Three-photon Rabi model with a Kerr term: can a converged truncation be trusted?

A doublet (σz = ±1, σ₊ = σ₋† = |↑⟩⟨↓|) couples to an untruncated oscillator a. In units of a's quantum,
H = a†a + 2.5σz + 0.00128a†²a² + 0.04(a³ + a†³)(σ₊ + σ₋).
Among the states that H connects to |2,↓⟩ (two quanta), the lowest level seems to settle when a few are kept. Is that plateau the sector's ground energy?

Bounds are rounded outwards (lower ones down, upper ones up). Gaps and percentages come from the printed numbers.

a³σ₊ annihilates |2,↓⟩, and a†³σ₊ and a†³σ₋ alternately generate |2,↓⟩, |5,↑⟩, |8,↓⟩, |11,↑⟩, |14,↓⟩, …. In this chain d(n) = ⟨n|H|n⟩ and β(n) = ⟨n−1|H|n⟩², counting sites from 0.
|6j+2,↓⟩: d(2j) = (6j+2) − 2.5 + 0.00128(6j+2)(6j+1) = 0.04608j² + 6.02304j − 0.49744, β(2j) = 0.0016(6j+2)(6j+1)(6j).
|6j+5,↑⟩: d(2j+1) = (6j+5) + 2.5 + 0.00128(6j+5)(6j+4) = 0.04608j² + 6.06912j + 7.5256, β(2j+1) = 0.0016(6j+5)(6j+4)(6j+3).
Thus d = −0.49744, 7.5256, 5.57168, 13.6408, 11.73296, 19.84816, 17.9864, 26.14768, … and β = 0, 0.096, 0.5376, 1.584, 3.4944, 6.528, 10.944, 17.0016, ….

Cut after sites 1, 2, 3, 4, 6 and 8, the chain gives the upper bounds −0.50938774, −0.50952046, −0.50952297, −0.50952303, −0.50952303 and −0.50952303.

Further along, a flat wave of alternating sign has about this energy:
n | (d(n) + d(n+1))/2 | β(n+1) | β(n+2) | mean d minus both √β
2 | 9.60624 | 1.584 | 3.4944 | 6.48
4 | 15.79056 | 6.528 | 10.944 | 9.93
10 | 34.89648 | 62.832 | 80.9856 | 18.0
20 | 68.58288 | 419.328 | 481.1136 | 26.2
40 | 142.86768 | 3050.4 | 3277.2096 | 30.4
100 | 421.01808 | 44950.656 | 46294.6176 | −6.16
200 | 1068.92208 | 352557.216 | 357836.6976 | −123
400 | 3055.93008 | 2792538.336 | 2813464.8576 | −292
1000 | 14546.55408 | 43373025.696 | 43503101.3376 | 1365

For any weight q > 0, a link can lower the energy by at most qψ(n)² + (β/q)ψ(n−1)², by a completed square. So H ≥ diag R, with R(n) = d(n) − q(n) − β(n+1)/q(n+1) and q(0) = 0. The weights q(2j) = 0.001(6j+2)(6j+1) and q(2j+1) = 0.001(6j+5)(6j+4) give, for n ≥ 1,
R(2j) = 0.04608j² + 6.02304j − 0.49744 − 0.001(6j+2)(6j+1) − 1.6(6j+3) = 0.01008j² − 3.59496j − 5.29944,
R(2j+1) = 0.04608j² + 6.06912j + 7.5256 − 0.001(6j+5)(6j+4) − 1.6(6j+6) = 0.01008j² − 3.58488j − 2.0944.
So the lowest energy is E ≥ R(356) = −325.8276.

Now keep up to 514 sites exact. Positive Schur pivots on those sites prove each lower bound. With S = d(0) − E ≈ 287:
last site kept | lower (pivots) | upper (chain cut there) | gap/S | time
64 | −326 (tail) | 0 | 1.1 | 10 ms
124 | −326 (tail) | −12 | 1.1 | 20 ms
207 | −326 (tail) | −105 | 0.77 | 30 ms
301 | −326 (tail) | −205 | 0.42 | 30 ms
404 | −319.7 (tail) | −274.2 | 0.16 | 40 ms
513 | −287.6556 | −287.6527 | 1.0e-5 | 60 ms
(tail): set by the least R further out.

So the plateau is misleading: E lies at least 287.14 below −0.50952303. The last trial state peaks on site 432, |1298,↓⟩, with ⟨a†a⟩ ≈ 1300 and ⟨σz⟩ ≈ −0.001, where the chain cut after site 8 has ⟨a†a⟩ ≈ 2.00 and ⟨σz⟩ ≈ −0.997 (uncertified). The first bound is short by 13% of S.